Proving the ground-state spin of a ligand-bridged pair of ions of spin 1 and 3/2, with a hole as the crystal field varies

The cluster has six orbitals and six electrons, with model parameters in eV:
- ion A: orbitals d₁ and d₂ at ε = −7; U = 6, J = 1
- ligand L: orbital p at ε = −4; U = 4
- ion B: orbitals d₁, d₂ and d₃ at ε = −11; U = 6, J = 1
Each atom has Σ εᵢnᵢ + U Σ nᵢ↑nᵢ↓, plus Kanamori's (U − 5J/2)nᵢnⱼ − 2J Sᵢ·Sⱼ + J(c†ᵢ↑c†ᵢ↓cⱼ↓cⱼ↑ + h.c.) for each pair of its orbitals. The hopping −t Σσ (c†ᵢσ cⱼσ + h.c.) has t = 1 for A(d₁)–L(p) and B(d₁)–L(p).

Let H(λ) be this Hamiltonian with λ eV added to the levels of A(d₂) and B(d₂). E(S) is the finite model's lowest energy with six electrons and total spin S. Which spin is lowest at each point of 1.5 ≤ λ ≤ 5?

Lower bounds are rounded down (after a tiny safety margin that can shift even round values), intervals where the spin is proved are rounded inwards, and those that contain a crossing outwards. Percentages come from the printed intervals.

Values on a grid prove nothing in between, but each E is a minimum of functions linear in λ, and so is concave. It therefore lies above the chord through any two lower bounds, between their points, and below the straight line ⟨H(λ)⟩ of any one trial state, whose slope is that state's occupation of the raised orbitals. The lower bounds below come from verified Cholesky factorizations (the numbers of multiplets are 175 for S = 0, 189 for S = 1 and 35 for S = 2; 0.4 s in all), and the lines from the lowest state at each point, rounded upwards.

λ | E(0) ≥ | line above E(0) | E(1) ≥ | line above E(1) | E(2) ≥ | line above E(2) | other spins ≥
1.5 | −36.4651 | −39.465 + 2.0001λ | −36.7248 | −39.7247 + 2.0001λ | −36.8487 | −39.8486 + 2.0001λ | −36.0001
2.5 | −34.4651 | −39.465 + 2.0001λ | −34.7248 | −39.7247 + 2.0001λ | −34.8487 | −39.8486 + 2.0001λ | −34.0001
2.68 | −34.1051 | −39.465 + 2.0001λ | −34.4654 | −37.2613 + 1.0434λ | −34.4887 | −39.8486 + 2.0001λ | −33.6401
3 | −33.5470 | −33.8083 + 0.0872λ | −34.1328 | −37.2389 + 1.0354λ | −33.8487 | −39.8486 + 2.0001λ | −33.0001
3.65 | −33.4997 | −33.7212 + 0.0608λ | −33.4636 | −37.2037 + 1.0248λ | −33.1173 | −36.847 + 1.0219λ | −31.7001
4 | −33.4802 | −33.6847 + 0.0512λ | −33.1996 | −33.3903 + 0.0477λ | −32.7603 | −36.834 + 1.0185λ | −31.0001
5 | −33.4388 | −33.6062 + 0.0336λ | −33.1611 | −33.3165 + 0.0312λ | −31.7454 | −36.8059 + 1.0122λ | −29.0001

The lines above E(0) from λ = 4 and 5 meet at λ ≈ 4.460, at a height of −33.4563. The nearest rival chord, under E(1), is at −33.1819 there and clears both ends too, so S = 0 on that whole interval. Between λ = 2.68 and 3, the chord under E(1) minus the line −39.8486 + 2.0001λ above E(2) goes from 0.022932 to −0.2845, which gives S = 2 from 2.68 up to 2.7038. Between λ = 3 and 3.65, the chord under E(0) minus the line −37.2389 + 1.0354λ above E(1) goes from 0.5857 to −0.04001, which gives S = 1 from 3 up to 3.608. Between λ = 3.65 and 3, the chord under E(1) minus the line −33.7212 + 0.0608λ above E(0) goes from 0.03568 to −0.5940, which gives S = 0 from 3.65 down to 3.6132. The points were chosen one at a time, each near the middle of a long stretch that was still open. Using every interval's chords and the lines from its two ends, they decide this much:

point added | proved | share of the range left open
1.5 and 5 | S = 2 on (1.5, 1.62); S = 0 on (4.72, 5) | 89%
3 | S = 2 on (1.5, 1.95); S = 1 on (2.71, 3.59); S = 0 on (4.39, 5) | 45%
4 | S = 2 on (1.5, 1.95); S = 1 on (2.71, 3.6); S = 0 on (3.69, 5) | 24%
2.5 | S = 2 on (1.5, 2.65); S = 1 on (2.71, 3.6); S = 0 on (3.69, 5) | 4.3%
3.65 | S = 2 on (1.5, 2.651); S = 1 on (2.706, 3.611); S = 0 on (3.614, 5) | 1.7%
2.68 | S = 2 on (1.5, 2.7038); S = 1 on (2.7048, 3.6116); S = 0 on (3.6132, 5) | 0.074%

The quintet and the triplet cross somewhere in 2.7038 ≤ λ ≤ 2.7048. At λ = 2.68 their lines' slopes are 2.0001 and 1.0434, so raising λ favours the triplet. The triplet and the singlet cross somewhere in 3.6116 ≤ λ ≤ 3.6132. At λ = 3.65 their lines' slopes are 1.0248 and 0.0608, so raising λ favours the singlet.